Ground-state bootstrap of a Kerr oscillator with three-photon driving

A bosonic mode a has, with no cut-off on the number of quanta,
  H = a†²a² − 4a†a − 0.5(a†³ + a³).
Bound its lowest eigenvalue E₀ on both sides.

Bounds, including derived ones, are rounded outwards (lower ones down, upper ones up). Widths and growth factors come from the printed numbers, and keep two significant digits.

H conserves a†a modulo 3. Means are taken in a ground state, averaged over all phase rotations that fix H and complex conjugation, so they are real. The equation of motion is
  [a, H] = 2a†a² − 1.5a†² − 4a
For y(m, n) = ⟨a†ᵐaⁿ⟩, stationarity is the recursion
  2(m − n) y(m + 1, n + 1) + 1.5n y(m + 2, n − 1) − 1.5m y(m − 1, n + 2) + (m − n)(m + n − 5) y(m, n) + 1.5n(n − 1) y(m + 1, n − 2) − 1.5m(m − 1) y(m − 2, n + 1) + 0.5n(n − 2)(n − 1) y(m, n − 3) − 0.5m(m − 2)(m − 1) y(m − 3, n) = 0
Some of its first cases, as ⟨[O, H]⟩ = 0, are
  O = a³: 6⟨a†a⁴⟩ − 4.5⟨a†²a²⟩ − 6⟨a³⟩ − 9⟨a†a⟩ − 3 = 0
  O = a†a⁴: 6⟨a†²a⁵⟩ + 1.5⟨a⁶⟩ − 6⟨a†³a³⟩ − 18⟨a†²a²⟩ − 12⟨a†a⟩ = 0
No operator lowers the ground energy, so ⟨O†[H, O]⟩ ≥ 0:
  O = a: −2⟨a†²a²⟩ + 1.5⟨a³⟩ + 4⟨a†a⟩ ≥ 0
  O = a†: 2⟨a†²a²⟩ − 1.5⟨a³⟩ − 4 ≥ 0
  O = a†a: 4.5⟨a³⟩ ≥ 0
  O = a²: −4⟨a†³a³⟩ + 3⟨a†a⁴⟩ + 6⟨a†²a²⟩ + 3⟨a³⟩ ≥ 0
  O = a†²: 4⟨a†³a³⟩ − 3⟨a†a⁴⟩ + 18⟨a†²a²⟩ − 9⟨a³⟩ − 12 ≥ 0

For a short certificate, H equals −12 + Σ v†Gv, where the positive pivots of G's Gaussian elimination show that it is a sum of squares:
  v = (a†a, 1), G = [0.678, −2.7315; −2.7315, 11.215], pivots ≈ 0.68, 0.21
    v†Gv = 0.678a†²a² − 4.785a†a + 11.215
  v = (a², a†), G = [0.322, −0.5; −0.5, 0.785], pivots ≈ 0.32, 0.0086
    v†Gv = 0.322a†²a² − 0.5(a†³ + a³) + 0.785a†a + 0.785
So E₀ ≥ −12.

By themselves, squares O†O with O above degree 2 add nothing, since their leading terms can't cancel. They count in the rows that impose both ⟨O†O⟩ ≥ 0 and ⟨O†[H, O]⟩ ≥ 0. The table has the least and greatest ⟨H⟩ that the constraints allow, for all O up to a degree, from exactly checked semidefinite duals. The width between them is relative to 0.432, the best upper bound's gain over the best coherent state, whose energy is about −8.310.

constraints | free moments | lower | upper | width | seconds
squares only | 3 | −11.747 | none | — | 0.02
both, degree 2 | 4 | −11.747 | −2.503 | 21 | 0.05
both, degree 3 | 6 | −9.446 | −4.298 | 12 | 0.07
both, degree 4 | 8 | −8.869 | −7.479 | 3.2 | 0.1
both, degree 5 | 9 | −8.742399 | −8.583 | 0.37 | 0.1
both, degree 6 | 11 | −8.742366437 | −8.684 | 0.14 | 0.2
both, degree 7 | 13 | −8.742366422 | −8.742366421 | 2.3×10⁻⁹ | 0.3

A trial state with 70 oscillator states gives E₀ ≤ −8.742366421. With constraints left out at degree 6, and a looser tolerance that alone can cost up to 5×10⁻⁹, each bound's distance from the opposite end of the best interval, [−8.742366422, −8.742366421], grows by the factor in brackets:

restriction | lower | upper
O above degree 2 only annihilates | −10.346 (×1.0×10⁸) | −2.694 (×100)
O above degree 2 has at most one creation operator | −8.972 (×1.4×10⁷) | −7.296 (×25)
⟨O†[H, O]⟩ ≥ 0 only to degree 5, stationarity kept | −8.742366446 (×1.6) | −8.675 (×1.2)
⟨O†O⟩ only to degree 5 | −8.74236736 (×59) | −8.585 (×2.7)

With ⟨H⟩ at most the trial state's energy, the constraints bound other means, beside uncertified values.

mean of | certified at degree 6 | an optimum with squares only
a†a | [3.56286, 3.56287] | 4.02
a†²a² | [11.05210, 11.05211] | 12.14

The best coherent state, rounded to a = 1.8, gives E₀ ≤ −8.294. On the Fock states |0⟩, |3⟩, |6⟩, |9⟩, |12⟩,
  H = [0, −0.5√6, 0, 0, 0; −0.5√6, −6, −√30, 0, 0; 0, −√30, 6, −3√14, 0; 0, 0, −3√14, 36, −√330; 0, 0, 0, −√330, 84],
and the vector (0.14, 1, 0.47, 0.13, 0.03) gives E₀ ≤ −8.7383. The ratio ⟨a†²a²⟩/⟨a†a⟩² is in [0.8706, 0.8707], so the number distribution is narrower than Poisson's.